Density-matrix bounds for H₃GeCH₂ as the Ge–C bond stretches, (7e, 7o)

The model geometry is Cs, with these bond lengths in Å: Ge–C 1.92; C–H1, C–H2 1.09; Ge–H3 1.54; Ge–H4, Ge–H5 1.54. Angles: H3–Ge–C 111°, H4–Ge–C 110°, H1–C–Ge 122°. Dihedrals: H3–Ge–C–H1 −89°, H4–Ge–C–H1 31°, H5–Ge–C–H1 151°. From there Ge–C is set to r = 1.6, 1.92, 2.3, 2.8, 3.3, 3.8 and 4.8 Å, the pieces moving rigidly. At each point H is the Coulomb Hamiltonian of 7 electrons in the 7 natural orbitals of a ²A′ CASSCF/def2-SVP solution, with 18 inner orbitals (13 a′, 5 a″) kept full. This finite model is defined by its integrals in double precision, and its lower bounds say nothing about the continuum.

Orbitals at 1.92 Å (Cs labels; main atomic weights):
1 (a′): σ(Ge–C, Ge–H); Ge 4s 31%, H4/H5 1s 29%, Ge 4p 15%
2 (a′): σ(Ge–C); Ge 4p 36%, C 2p 28%, H4/H5 1s 22%
3 (a″): σ(Ge–H4, Ge–H5); H4/H5 1s 58%, Ge 4p 40%
4 (a′): C 2p
5 (a′): σ*(Ge–C, Ge–H); Ge 4s 39%, H4/H5 1s 33%
6 (a″): σ*(Ge–H4, Ge–H5); Ge 4p 53%, H4/H5 1s 40%
7 (a′): σ*(Ge–C); Ge 4p 56%, C 2p 13%

E(r) is H's lowest doublet eigenvalue, in millihartree (mEh) from −2115.792 hartree. The correlation energy will mean its depth below Φ, the high-spin determinant of these orbitals with most weight in that state. How do the lower bounds hold up along this path, and what do they prove about its shape?

Energy bounds are rounded outwards (lower ones down, upper ones up). The gaps and percentages that follow come from the printed numbers.

⟨H⟩ is linear in the one- and two-electron density matrices (the moments), so its minimum under conditions that every state obeys is a lower bound, here certified in interval arithmetic. The minimizing moments are called the optimum. With annihilators a, occupations n = a†a and their total N, ⟨B†B⟩ ≥ 0 for any linear combination B of monomials aa (D), a†a† (Q) or a†a (G). For aaa (T1) or a†aa (T2), the three-electron terms cancel in ⟨B†B + BB†⟩ ≥ 0. With S_z = S = 1/2, the sum rules are ⟨X(N↑ − 4)⟩ = ⟨X(N↓ − 3)⟩ = ⟨XS₊⟩ = 0 for X = 1 or a†a.

Full CI gives the trial state Ψ (²A′), which is numerically exact, so the gaps below are the lower bounds' own slack.
r | natural occupations | weight of Φ | correlation energy | E ≤
1.6 Å | 1.99 1.98 1.98 1.00 0.02 0.02 0.01 | 0.97 | 38.6 | 31.448
1.92 Å | 1.98 1.98 1.98 1.00 0.03 0.02 0.02 | 0.97 | 43.3 | −43.510
2.3 Å | 1.98 1.97 1.95 1.00 0.06 0.02 0.02 | 0.95 | 52.7 | −22.070
2.8 Å | 1.98 1.97 1.82 1.00 0.18 0.02 0.02 | 0.87 | 73.8 | 28.619
3.3 Å | 1.98 1.97 1.57 1.00 0.43 0.02 0.02 | 0.71 | 109 | 59.348
3.8 Å | 1.98 1.97 1.31 1.00 0.69 0.02 0.02 | 0.54 | 152 | 70.606
4.8 Å | 1.98 1.97 1.08 1.00 0.92 0.02 0.02 | 0.41 | 215 | 74.633
At 3.8 Å and 4.8 Å, Φ is a poor reference. It may lie well above the Hartree–Fock determinant, which would make the relative gaps there look smaller.

Lower bounds, with each gap as a share of the correlation energy:
r | DQ | DQG | DQG+T1 | DQG+T1+T2
1.6 Å | −4.5 (93%) | 28.20 (8.4%) | 30.979 (1.2%) | 31.428 (0.052%)
1.92 Å | −83.0 (91%) | −46.70 (7.4%) | −43.959 (1.0%) | −43.529 (0.044%)
2.3 Å | −109.9 (167%) | −25.39 (6.3%) | −22.543 (0.90%) | −22.093 (0.044%)
2.8 Å | −178 (280%) | 25.14 (4.7%) | 28.055 (0.76%) | 28.584 (0.047%)
3.3 Å | −228 (264%) | 55.97 (3.1%) | 58.736 (0.56%) | 59.306 (0.039%)
3.8 Å | −263 (219%) | 67.53 (2.0%) | 70.062 (0.36%) | 70.568 (0.025%)
4.8 Å | −313 (180%) | 71.88 (1.3%) | 74.193 (0.20%) | 74.600 (0.015%)
mean seconds | 0.6 | 1 | 1.6 | 12

Next is the DQG optimum, uncertified. An eigenvalue is the least value of a condition's mean square over B with coefficients of norm 1 (– if above −10⁻⁵).
r | DQG gap | largest difference from Ψ's occupations | T1 eigenvalue | T2 eigenvalue | gap closed by T1
1.6 Å | 3.248 | 0.0025 | −0.0032 | −0.0050 | 86%
1.92 Å | 3.19 | 0.0026 | −0.0040 | −0.0063 | 86%
2.3 Å | 3.32 | 0.0027 | −0.0049 | −0.0077 | 86%
2.8 Å | 3.479 | 0.0030 | −0.0058 | −0.0092 | 84%
3.3 Å | 3.378 | 0.0036 | −0.0067 | −0.0096 | 82%
3.8 Å | 3.076 | 0.0062 | −0.0072 | −0.010 | 82%
4.8 Å | 2.753 | 0.0039 | −0.0075 | −0.010 | 84%

At 1.92 Å, Ψ has the leading weights |2221000⟩ 0.967, |1211110⟩ 0.0042, |1121101⟩ 0.0041 (digits are occupations of that point's natural orbitals, in order). The DQG optimum violates T1, for example on orbitals 4 [C 2p] and 6 [σ*(Ge–H4, Ge–H5)]. For B = a₆↓a₄↓a₄↑ (braces are anticommutators), {B†, B} = n₄↑n₄↓n₆↓ + (1−n₄↑)(1−n₄↓)(1−n₆↓) = 1 − n₄↑ − n₄↓ − n₆↓ + n₄↑n₄↓ + n₄↑n₆↓ + n₄↓n₆↓ has the mean 0.0003 in Ψ, but −0.0008 in that optimum. Alone, this inequality gains next to nothing.

That optimum also violates T2, for example on orbitals 5 [σ*(Ge–C, Ge–H)], 6 [σ*(Ge–H4, Ge–H5)] and 7 [σ*(Ge–C)]. Take B₁ = a†₅↑a₇↓a₆↓ and B₂ = a†₆↑a₇↓a₅↓.
rounded mean of | Ψ | DQG
{B₁†, B₁} = (1−n₅↑)n₆↓n₇↓ + n₅↑(1−n₆↓)(1−n₇↓) = n₅↑ − n₅↑n₆↓ − n₅↑n₇↓ + n₆↓n₇↓ | 0.0075 | 0.0081
{B₂†, B₂} = n₅↓(1−n₆↑)n₇↓ + (1−n₅↓)n₆↑(1−n₇↓) | 0.0043 | 0.0026
{B₁†, B₂} = −[n₇↓ + (1−n₇↓)]a†₆↑a†₆↓a₅↓a₅↑ = −a†₆↑a†₆↓a₅↓a₅↑ | −0.0045 | −0.0052
In the last column the cross term's size exceeds the Cauchy–Schwarz limit √(0.0081×0.0026) = 0.0046. For B = B₁ + 2B₂, ⟨B†B + BB†⟩ = 0.0081 + 4×0.0026 − 4×0.0052 = −0.0023, against 0.0067 in Ψ. Alone, this 2×2 block gains next to nothing.

At 2.8 Å, where the DQG gap is largest in mEh, Ψ has the leading weights |2221000⟩ 0.872, |2201200⟩ 0.067, |2211100⟩ 0.038. The DQG optimum violates T1, for example on orbitals 3 [σ(Ge–C)], 5 [σ*(Ge–C)] and 7 [σ*(Ge–H4, Ge–H5)]. Take B₁ = a₇↑a₅↓a₅↑ and B₂ = a₇↑a₅↑a₃↓.
rounded mean of | Ψ | DQG
{B₁†, B₁} = n₅↑n₅↓n₇↑ + (1−n₅↑)(1−n₅↓)(1−n₇↑) = 1 − n₅↑ − n₅↓ − n₇↑ + n₅↑n₅↓ + n₅↑n₇↑ + n₅↓n₇↑ | 0.8821 | 0.8831
{B₂†, B₂} = n₃↓n₅↑n₇↑ + (1−n₃↓)(1−n₅↑)(1−n₇↑) | 0.0073 | 0.0043
{B₁†, B₂} = −[n₅↑n₇↑ − (1−n₅↑)(1−n₇↑)]a†₅↓a₃↓ = (1 − n₅↑ − n₇↑)a†₅↓a₃↓ | 0.0750 | 0.0762
In the last column the cross term's size exceeds the Cauchy–Schwarz limit √(0.8831×0.0043) = 0.0616. For B = B₁ − 9B₂, ⟨B†B + BB†⟩ = 0.8831 + 81×0.0043 − 18×0.0762 = −0.1402, against 0.1234 in Ψ. Alone, this 2×2 block gives E ≥ 25.16, closing 0.6% of the gap.

That optimum also violates T2, for example on orbitals 5 [σ*(Ge–C)] and 6, 7 [σ*(Ge–H4, Ge–H5)]. Take B₁ = a†₆↓a₇↑a₅↑ and B₂ = a†₆↓a₇↑a₆↑.
rounded mean of | Ψ | DQG
{B₁†, B₁} = n₅↑(1−n₆↓)n₇↑ + (1−n₅↑)n₆↓(1−n₇↑) = n₆↓ − n₅↑n₆↓ + n₅↑n₇↑ − n₆↓n₇↑ | 0.0066 | 0.0054
{B₂†, B₂} = n₆↑(1−n₆↓)n₇↑ + (1−n₆↑)n₆↓(1−n₇↑) | 0.0011 | 0.0005
{B₁†, B₂} = [(1−n₆↓)n₇↑ − n₆↓(1−n₇↑)]a†₅↑a₆↑ = −(n₆↓ − n₇↑)a†₅↑a₆↑ | −0.0020 | −0.0035
In the last column the cross term's size exceeds the Cauchy–Schwarz limit √(0.0054×0.0005) = 0.0016. For B = B₁ + 2B₂, ⟨B†B + BB†⟩ = 0.0054 + 4×0.0005 − 4×0.0035 = −0.0066, against 0.0030 in Ψ. Alone, this 2×2 block gives E ≥ 25.16, closing 0.6% of the gap.

At 4.8 Å, Ψ has the leading weights |2221000⟩ 0.408, |2201200⟩ 0.328, |2211100⟩ 0.241. The DQG optimum violates T1, for example on orbitals 1, 2 [σ(Ge–H4, Ge–H5)] and 6 [σ*(Ge–H4, Ge–H5)]. For B = a₆↑a₂↑a₁↑, {B†, B} = n₁↑n₂↑n₆↑ + (1−n₁↑)(1−n₂↑)(1−n₆↑) = 1 − n₁↑ − n₂↑ − n₆↑ + n₁↑n₂↑ + n₁↑n₆↑ + n₂↑n₆↑ has the rounded mean 0.000 in Ψ, but −0.002 in that optimum. Alone, this inequality, the better of two tried, gives E ≥ 71.93, closing 1.8% of the gap.

One point's lower bound and another's upper bound enclose E(4.8 Å) − E(1.92 Å), which the trial energies put at 118.143.
conditions | at least | at most | width over that
DQG | 71.88 − (−43.510) = 115.39 | 74.633 − (−46.70) = 121.333 | 5.0%
DQG+T1 | 74.193 − (−43.510) = 117.703 | 74.633 − (−43.959) = 118.592 | 0.75%
DQG+T1+T2 | 74.600 − (−43.510) = 118.11 | 74.633 − (−43.529) = 118.162 | 0.044%
DQG proves that 1.92 Å is the lowest of these points in this orbital space, whereas DQ cannot rule out 2.3 Å, 2.8 Å, 3.3 Å, 3.8 Å or 4.8 Å.